Local energies for the Bose–Hubbard model on a pentagon

The bonds ⟨ij⟩ are 1–2, 1–5, 2–3, 3–4, 4–5. N bosons have H = −Σ t(bᵢ†bⱼ + bⱼ†bᵢ) + Σ U nᵢ(nᵢ − 1)/2. Enclose the lowest eigenvalue E₀ for
  (a) N = 4; t = 1; U = 8
  (b) N = 4; t = 3; U = 1

Bounds are rounded outwards (lower ones down, upper ones up). Percentages come from the rounded numbers as printed.

(a) Use the symmetric wavefunction ψ of the N positions, labelled by the sites' occupations. A hop from a site with n bosons then carries a factor n. No off-diagonal element is positive, so by Perron–Frobenius some ground state is nonnegative and has every symmetry. Up to the site permutations (1 2 3 4 5) and (1 2)(3 5), the amplitudes (with their weights) are ψ₁ on 40000 (5), ψ₂ on 31000 (40), ψ₃ on 30100 (40), ψ₄ on 22000 (30), ψ₅ on 21100 (120), ψ₆ on 21010 (120), ψ₇ on 21001 (60), ψ₈ on 20200 (30), ψ₉ on 20110 (60), ψ₁₀ on 11110 (120). The weight w counts the configurations that share an amplitude, times N!/Π nᵢ!. H is symmetric for the squared norm Σ wψ², and ⟨H⟩ = Σ wψ(Hψ)/Σ wψ². On the amplitudes, H acts as
  (Hψ)₁ = 48ψ₁ − 8ψ₂
  (Hψ)₂ = −ψ₁ + 24ψ₂ − ψ₃ − 3ψ₄ − 3ψ₇
  (Hψ)₃ = −ψ₂ + 23ψ₃ − 3ψ₅ − 3ψ₆
  (Hψ)₄ = −4ψ₂ + 16ψ₄ − 4ψ₅
  (Hψ)₅ = −ψ₃ − ψ₄ + 8ψ₅ − ψ₆ − 2ψ₇ − ψ₈ − 2ψ₁₀
  (Hψ)₆ = −ψ₃ − ψ₅ + 6ψ₆ − ψ₇ − ψ₉ − 2ψ₁₀
  (Hψ)₇ = −2ψ₂ − 4ψ₅ − 2ψ₆ + 8ψ₇
  (Hψ)₈ = −4ψ₅ + 16ψ₈ − 4ψ₉
  (Hψ)₉ = −2ψ₆ − 2ψ₈ + 8ψ₉ − 4ψ₁₀
  (Hψ)₁₀ = −2ψ₅ − 2ψ₆ − 2ψ₉ − 2ψ₁₀
The row sums are 40, 16, 16, 8, 0, 0, 0, 8, 0, −8, so E₀ ≥ −8 (Gershgorin).

For any positive ψ, the lowest level is a weighted average of the entry-by-entry ratios Hψ/ψ, as the overlap of ψ with that nonnegative ground state shows. So the least ratio is a lower bound (Barta), while ⟨H⟩ is an upper bound. ψ = (1, 1, 1, 1, 2, 2, 2, 1, 3, 6) gives Hψ = (40, 13, 10, 4, −5, −8, 2, −4, −6, −26), with ratios of about 40, 13, 10, 4, −2.5, −4, 1, −4, −2, −4.33. The least gives E₀ ≥ −13/3 ≥ −4.3334, and ⟨H⟩ = (200 + 520 + 400 + 120 − 1200 − 1920 + 240 − 120 − 1080 − 18720)/(5 + 40 + 40 + 30 + 480 + 480 + 240 + 30 + 540 + 4320) = −4312/1241 ≤ −3.4746.

ψ = (1, 1, 1, 1, 3, 4, 2, 2, 5, 12) gives Hψ = (40, 13, 1, 0, −12, −11, −6, 0, −20, −48), with ratios 40, 13, 1, 0, −4, −2.75, −3, 0, −4, −4. The least gives E₀ ≥ −4, and ⟨H⟩ = (200 + 520 + 40 − 4320 − 5280 − 720 − 6000 − 69120)/(5 + 40 + 40 + 30 + 1080 + 1920 + 240 + 120 + 1500 + 17280) ≤ −3.8049.

Hence −4 ≤ E₀ ≤ −3.8049, a gap of 5.1% of the trial energy's depth below the best unsymmetrized configuration (at 0). Numerically (uncertified) E₀ ≈ −3.8605, so the lower bound has 72% of the slack.

(b) Now
  (Hψ)₁ = 6ψ₁ − 24ψ₂
  (Hψ)₂ = −3ψ₁ + 3ψ₂ − 3ψ₃ − 9ψ₄ − 9ψ₇
  (Hψ)₃ = −3ψ₂ − 9ψ₅ − 9ψ₆
  (Hψ)₄ = −12ψ₂ + 2ψ₄ − 12ψ₅
  (Hψ)₅ = −3ψ₃ − 3ψ₄ + ψ₅ − 3ψ₆ − 6ψ₇ − 3ψ₈ − 6ψ₁₀
  (Hψ)₆ = −3ψ₃ − 3ψ₅ − 5ψ₆ − 3ψ₇ − 3ψ₉ − 6ψ₁₀
  (Hψ)₇ = −6ψ₂ − 12ψ₅ − 6ψ₆ + ψ₇
  (Hψ)₈ = −12ψ₅ + 2ψ₈ − 12ψ₉
  (Hψ)₉ = −6ψ₆ − 6ψ₈ + ψ₉ − 12ψ₁₀
  (Hψ)₁₀ = −6ψ₅ − 6ψ₆ − 6ψ₉ − 6ψ₁₀
The row sums are −18, −21, −21, −22, −23, −23, −23, −22, −23, −24, so E₀ ≥ −24.

ψ = (14, 16, 17, 17, 19, 19, 18, 18, 19, 20) gives Hψ = (−300, −360, −390, −386, −422, −434, −420, −420, −443, −462), with ratios of about −21.43, −22.5, −22.94, −22.71, −22.21, −22.84, −23.33, −23.33, −23.32, −23.1. The least gives E₀ ≥ −70/3 ≥ −23.3334, and ⟨H⟩ = (−21000 − 230400 − 265200 − 196860 − 962160 − 989520 − 453600 − 226800 − 505020 − 1108800)/(980 + 10240 + 11560 + 8670 + 43320 + 43320 + 19440 + 9720 + 21660 + 48000) ≤ −22.8636.

ψ = (54, 65, 71, 69, 78, 80, 76, 77, 82, 85) gives Hψ = (−1236, −1485, −1617, −1578, −1779, −1831, −1730, −1766, −1880, −1950), with ratios of about −22.89, −22.85, −22.77, −22.87, −22.81, −22.89, −22.76, −22.94, −22.93, −22.94. The least gives E₀ ≥ −390/17 ≥ −22.9412, and ⟨H⟩ = (−333720 − 3861000 − 4592280 − 3266460 − 16651440 − 17577600 − 7888800 − 4079460 − 9249600 − 19890000)/(14580 + 169000 + 201640 + 142830 + 730080 + 768000 + 346560 + 177870 + 403440 + 867000) ≤ −22.8710.

Hence −22.9412 ≤ E₀ ≤ −22.8710, a gap of 0.31% of the trial energy's depth below the best unsymmetrized configuration (at 0). Numerically E₀ ≈ −22.8714, so the lower bound has over 99% of the slack.